Delsarte–Yudin and Cohn–Woo three-point bounds for 49 particles on the sphere S⁶ with the inverse-cube repulsion 1/r³

N = 49 classical particles lie on the unit sphere in ℝ⁷, and r is the chord between two. The energy E sums 1/r³ over all 1176 pairs, and E₀ is its minimum.

Bounds are rounded outwards (lower ones down, upper ones up). The percentages that pairs and triples leave or close come from the printed bounds.

With t = x·y = 1 − r²/2, a pair has f(t) = 1/(2 − 2t)^(3/2). The zonal polynomials of S⁶ are P₁ = t, P₂ = (7t² − 1)/6, P₃ = (3t³ − t)/2, P₄ = (33t⁴ − 18t² + 1)/16, P₅ = (143t⁵ − 110t³ + 15t)/48, … By the addition theorem, each structure factor S_k = 1 + (2/49) Σ_pairs P_k(t) is a sum of squares. For h = Σ c_k P_k,
E = 1200.5 c₀ − 24.5 h(1) + Σ_pairs (f − h) + 24.5 Σ_(k≥1) c_k S_k,
so E₀ ≥ 1200.5 c₀ − 24.5 h(1) if h ≤ f and c₁, c₂, … ≥ 0.

Where should h touch f? The uniform moments are ⟨t^j⟩ = 0, 1/7, 0, 1/21, 0, … If S₁ to S_m vanished, a particle's 48 partners would have Σ t^j = 49⟨t^j⟩ − 1 = −1, 6, −1, 4/3, −1, … up to j = m. Rule m, the Gauss or Radau quadrature for these sums, puts w partners at each root t of a polynomial. As f's derivatives are nonnegative, its Hermite interpolant there is an h ≤ f. Each has c_k ≥ 0, and proves E₀ ≥ 24.5 Σ w f. The last column is the rule's own 1 + Σ w P_(m+1)(t), which no real configuration can make negative. All entries are calculated from the unrounded t and w.
m | polynomial | t (w) | f(t) | lower bound | S_(m+1)
1 | 48t + 1 | −0.021 (48) | 0.3428 | 403 | −7.0
2 | (t + 1)(47t − 5) | −1 (5.52), 0.106 (42.48) | 0.1250, 0.4185 | 452.5 | −6.7
3 | 41t² + 6t − 5 | −0.430 (20.48), 0.284 (27.52) | 0.2068, 0.5831 | 496.90 | −0.94
4 | (t + 1)(45t² + 2t − 5) | −1 (0.74), −0.356 (22.45), 0.312 (24.81) | 0.1250, 0.2238, 0.6193 | 501.84 | 0.62
At m = 5, 6t³ + 9t² − 1 has a root outside (−1, 1). Rule 4 has S₆ = 3.3, S₇ = −0.016, S₈ = 0.83, S₉ = 0.41, S₁₀ = 2.0. Imposing S_k ≥ 0 up to k = 18 gives 501.85.

For an explicit h of degree 4, round the nodes to −1, −0.4, −0.4, 0.3, 0.3 (doubled where h is tangent). Calculated unrounded and shown to 5 decimals, f's divided differences are
order 0: 0.125, 0.21343, 0.21343, 0.60368, 0.60368
order 1: 0.14739, 0.22868, 0.5575, 1.2936
order 2: 0.13548, 0.46974, 1.05158
order 3: 0.25712, 0.8312
order 4: 0.4416
h = 0.125 + 0.14739(t + 1) + 0.13548(t + 1)(t + 0.4) + 0.25712(t + 1)(t + 0.4)² + 0.4416(t + 1)(t + 0.4)²(t − 0.3)
= 0.34653 + 0.52738t + 0.78377t² + 0.91952t³ + 0.4416t⁴
= 0.47952 + 0.83388 P₁ + 0.87827 P₂ + 0.61301 P₃ + 0.21411 P₄.
Here f − h = (t + 1)(t + 0.4)²(t − 0.3)² f⁽⁵⁾(ξ)/120 ≥ 0, h(1) = 3.01879 and E₀ ≥ 501.7.

Could real particles follow rule 4? Call its shells A, B, C. The polynomials ℓ_a = Σ ℓ_ak P_k that are 1 on shell a and 0 on the others are 0.0376 + 0.0526 P₁ + 1.015 P₂, 0.3929 − 1.6 P₁ − 1.9929 P₂, 0.5695 + 1.5474 P₁ + 0.9779 P₂. Sums of their products would be uniform averages, so a pair in shell c, at t, would carry 49 Σ ℓ_ak ℓ_bk P_k(t)/n_k − ℓ_a(1)δ_bc − ℓ_b(1)δ_ac triangles with the other sides a and b, where n_k = 1, 7, 27 counts harmonics. The table uses the unrounded t and ℓ, and takes each triangle on one of its sides.
ab on c | Gram determinant | count
AA on A | −4 | −0.291
AB on A | −1.84 | 0.842
AC on A | −0.474 | −0.814
BB on A | −0.508 | −3.147
BC on A | −0.002 | 24.758
CC on A | −0.389 | 0.866
BB on B | 0.529 | 7.447
BC on B | 0.728 | 14.11
CC on B | 0.609 | 9.887
CC on C | 0.769 | 14.836
The count is negative for AA on A, AC on A and BB on A. The count is positive, although a negative determinant forbids the triangle, for AB on A, BC on A and CC on A.

For three distinct particles x, y, z let u = x·y, v = x·z, p = y·z − uv and q = (1 − u²)(1 − v²). The zonal polynomials of the azimuths about x become Q₀ = 1, Q₁ = p, Q₂ = (6p² − q)/5, Q₃ = (8p³ − 3pq)/5, Q₄ = (80p⁴ − 48p²q + 3q²)/35, Q₅ = (24p⁵ − 20p³q + 3pq²)/7, … Averaged over triples, M_k[i, j] = 47⟨u^i v^j Q_k⟩ + ⟨u^(i+j) (1 − u²)^k⟩ is positive semidefinite, by the same addition theorem, and the Gram determinant requires q ≥ p². A semidefinite program adds this up to total degree D, and interval arithmetic verifies its bound.
D | moments | nearest shells t (w) with w > 0.06, uncertified | lower bound | seconds
8 | 40 | −1 (0.6), −0.86 (0.3), −0.35 (22.4), 0.31 (24.7), 0.52 (0.1) | 502.15 | 0.4
10 | 66 | −1 (0.5), −0.86 (0.5), −0.37 (18.1), −0.25 (4.5), 0.31 (24.4) | 502.50 | 1.1
12 | 101 | …, −0.82 (0.1), −0.56 (2.4), −0.32 (20.4), 0.11 (0.8), 0.32 (23.6) | 502.69 | 5.1
14 | 146 | …, −0.61 (1.5), −0.34 (20.4), −0.13 (1), 0.15 (1.5), 0.32 (22.9) | 502.83 | 13
16 | 203 | …, −0.43 (2.3), −0.32 (19.1), 0.08 (0.3), 0.24 (3.6), 0.33 (20.6) | 502.85 | 14

The best of 1000 numerical descents has, numerically, 14 kinds of site, with t from −0.994 to 0.443. Its verified energy gives 502.85 ≤ E₀ ≤ 504.01. Random positions average 672.0, so the correlation energy (the amount that the upper bound saves) is 168.0. Pairs alone leave 1.3% of the correlation energy. Triples close 13.9% of that at D = 8, 30.1% at D = 10, 38.9% at D = 12, 45.4% at D = 14 and 46.3% at D = 16, leaving 0.69%.

At D = 10 the gain over pairs (uncertified) falls to 82% without M₀, 19% without M₁, 48% without M₂ and 32% without M₃. It stays above 95% without any one of q ≥ p², M₄ and M₅. At D = 16, S₁ to S₈ are 0, 0.00067, 0, 0.061, 0.70, 3.0, 0.28, 0.79 in the relaxed optimum (where 0 means under 10⁻⁴) and 0.00016, 0.0045, 0.017, 0.14, 0.59, 3.0, 0.29, 0.78 in the trial. On the trial, the certificate's slack comes from M₃ (31%), penalized triangles (29%), M₂ (14%), M₁ (11%), M₀ (9%), M₄ (6%) and smaller terms (under 1%). No pair's slack can exceed the gap, so interval bounds on it show that a ground state has every r ≥ 0.47.